A spin-1 Coulomb problem with Rashba coupling, in an in-plane Zeeman field

In effective atomic units, H = ½p² + 0.25(S_xp_y − S_yp_x) − 0.25S_x − 1/r, with spin-1 matrices S. Enclose E, the lowest level with odd parity under x → −x combined with 2S_x² − 1, in the 2D continuum.

Bounds are rounded outwards (lower ones down, upper ones up), and each ε up to which W ≥ 0 is proved is rounded down. Gaps and percentages come from the printed numbers.

Without the attraction, H₀ has the lowest band ½p² − √((0.25p_y − 0.25)² + (0.25p_x)²). At its minimum the spin lies along the field, and the energy is E₀ = −0.25²/2 − 0.25 = −9/32. Below, a label (m, spin) stands for its normalized projection on the mirror sector, so that m = 0 with +1 has the spinor (|+1⟩ − |−1⟩)/√2.

Absorbing the coupling into a matrix gauge field costs at most (0.0625 + 0.0625)/2, so the diamagnetic inequality gives E ≥ −2 − 0.0625 − 0.25 = −2.3125. Giving 0.44p² to the attraction puts its lowest level in this sector, n = 1/2, at −2/0.88. Then the band of H₀ − 0.44p² starts at −0.25²/0.24 − 0.25 = −49/96. Together, E ≥ −2.784. From above, the trial function e^(−λr) with n, m, spin = 1/2, 0, +1 has ⟨H⟩ = 0.5λ² − 2λ, and λ = 2 gives E ≤ −2.

To prove E ≥ ε, show that H − ε has no negative eigenvalue. For a share t of the kinetic energy, write H − ε = [t(p² + λ²)/2 − 1/r] + W. The bracket is diagonal in the Sturmians, which are Coulomb functions with the common exponent λ and ⟨1/r⟩ = 1. Its entries are tλn − 1, with n = radial nodes + |m| + ½, so only the first few are negative. If W ≥ 0, then W ≥ WP(PWP)⁻¹PW for any projector P (Aronszajn), and with P on a few Sturmians that leaves a finite matrix. For one function φ, with w = ⟨s, Wφ⟩ on each Sturmian s, the determinant changes sign, so that one negative eigenvalue is lifted, if ⟨φ, Wφ⟩ + Σw²/(tλn − 1) < 0. Sturmians left out of a table have w = 0.

Take t = 0.81, λ = 2 and ε = −2.043. Then the band of H₀ − 0.405p² starts at −0.25²/0.38 − 0.25 = −63/152. That is at least ε + tλ²/2 = −0.423, so W ≥ 0. For the single Sturmian φ with n, m, spin = 1/2, 0, +1, which S_x annihilates,
  Wφ = [0.19/r + 0.043 + 0.25(S_xp_y − S_yp_x)]φ.
The table has each operator's element between s and φ at λ = 1. By scaling, w is their sum with the weights 0.043/2 = 0.0215 and 0.25, plus 0.19 for s = φ.
s (n, m, spin) | overlap | S_xp_y − S_yp_x | w | tλn − 1 | w²/(tλn − 1)
1/2, 0, +1 | 1/2 | 0 | 0.20075 | −0.19 | −0.21211
3/2, 0, +1 | −1/2 | 0 | −0.010750 | 1.43 | 8.08e-5
3/2, 1, 0 | 0 | 1/2 | 0.12500 | 1.43 | 0.010927
The last column and ⟨φ, Wφ⟩ = 0.20075 add up to −3.5e-4 < 0. That lifts the bracket's only negative entry, so E ≥ −2.043.

Now P takes all Sturmians with n ≤ N. The upper bound is Rayleigh–Ritz's in the same shells, with its own λ, and both are checked in interval arithmetic.
N | functions | λ | t | lower | upper | gap/binding | seconds, given λ
1/2 | 1 | 2 | 0.81 | −2.0418 | −2.000 | 0.024 | 0.008
3/2 | 5 | 2 | 0.8 | −2.03187 | −2.03127 | 3.4e-4 | 0.009
5/2 | 12 | 2 | 0.8 | −2.0317519 | −2.0317503 | 9.1e-7 | 0.009
The binding energy obeys 1.7505003 ≤ E₀ − E ≤ 1.7505019, and relative gaps use its lower end. The earlier lower bounds fall short of the best upper one by 16% (diamagnetic inequality), 43% (shared kinetic energy) and 0.64% (one-function projection).

Perturbation theory from −2 adds −0.03125 (|m| = 1) at second order. Its total, −2.031250, is above the best upper bound by 0.029% of the binding energy.

At N = 3/2 and λ = 2, a small t leaves more Sturmians with tλn < 1, and a large t makes W ≥ 0 fail sooner:
t | 1/(tλ) | W ≥ 0 is proved up to ε = | lower
0.08 | 6.25 | −0.444 | none found
0.2 | 2.50 | −0.690 | none found
0.4 | 1.25 | −1.103 | −2.0332
0.8 | 0.625 | −2.007 | −2.03187
0.9 | 0.556 | −2.363 | −2.363

The best Ritz function's moments (uncertified), with the first trial's in brackets, are ⟨1/r⟩ ≈ 4.00 (4.00), ⟨r⟩ ≈ 0.500 (0.500), ⟨S_xp_y − S_yp_x⟩ ≈ −0.255 (0) and ⟨S_x⟩ ≈ 0.00261 (0). The weights of abs(m) = 0 and 1 are 0.9878 and 0.0121, with the rest at higher abs(m).

Other levels, bounded the same way:
sector | level | lower | upper | level − E ≥ | ≤
even mirror parity | 1 | −2.2958 | −2.2957 | −0.2641 | −0.2639

The sector's lowest level of H + gS_x is concave in g, and its slope is the mean ⟨S_x⟩. So the chords between lower bounds at ±g and E ≤ −2.0317503 enclose that mean.
g | lower at g | lower at −g | mean ≥ | ≤
0.07 | −2.0315957 | −2.0319623 | 0.00220 | 0.00303
0.007 | −2.0317339 | −2.0317704 | 0.00234 | 0.00288
0.0008 | −2.0317498 | −2.0317540 | 0.0006 | 0.0047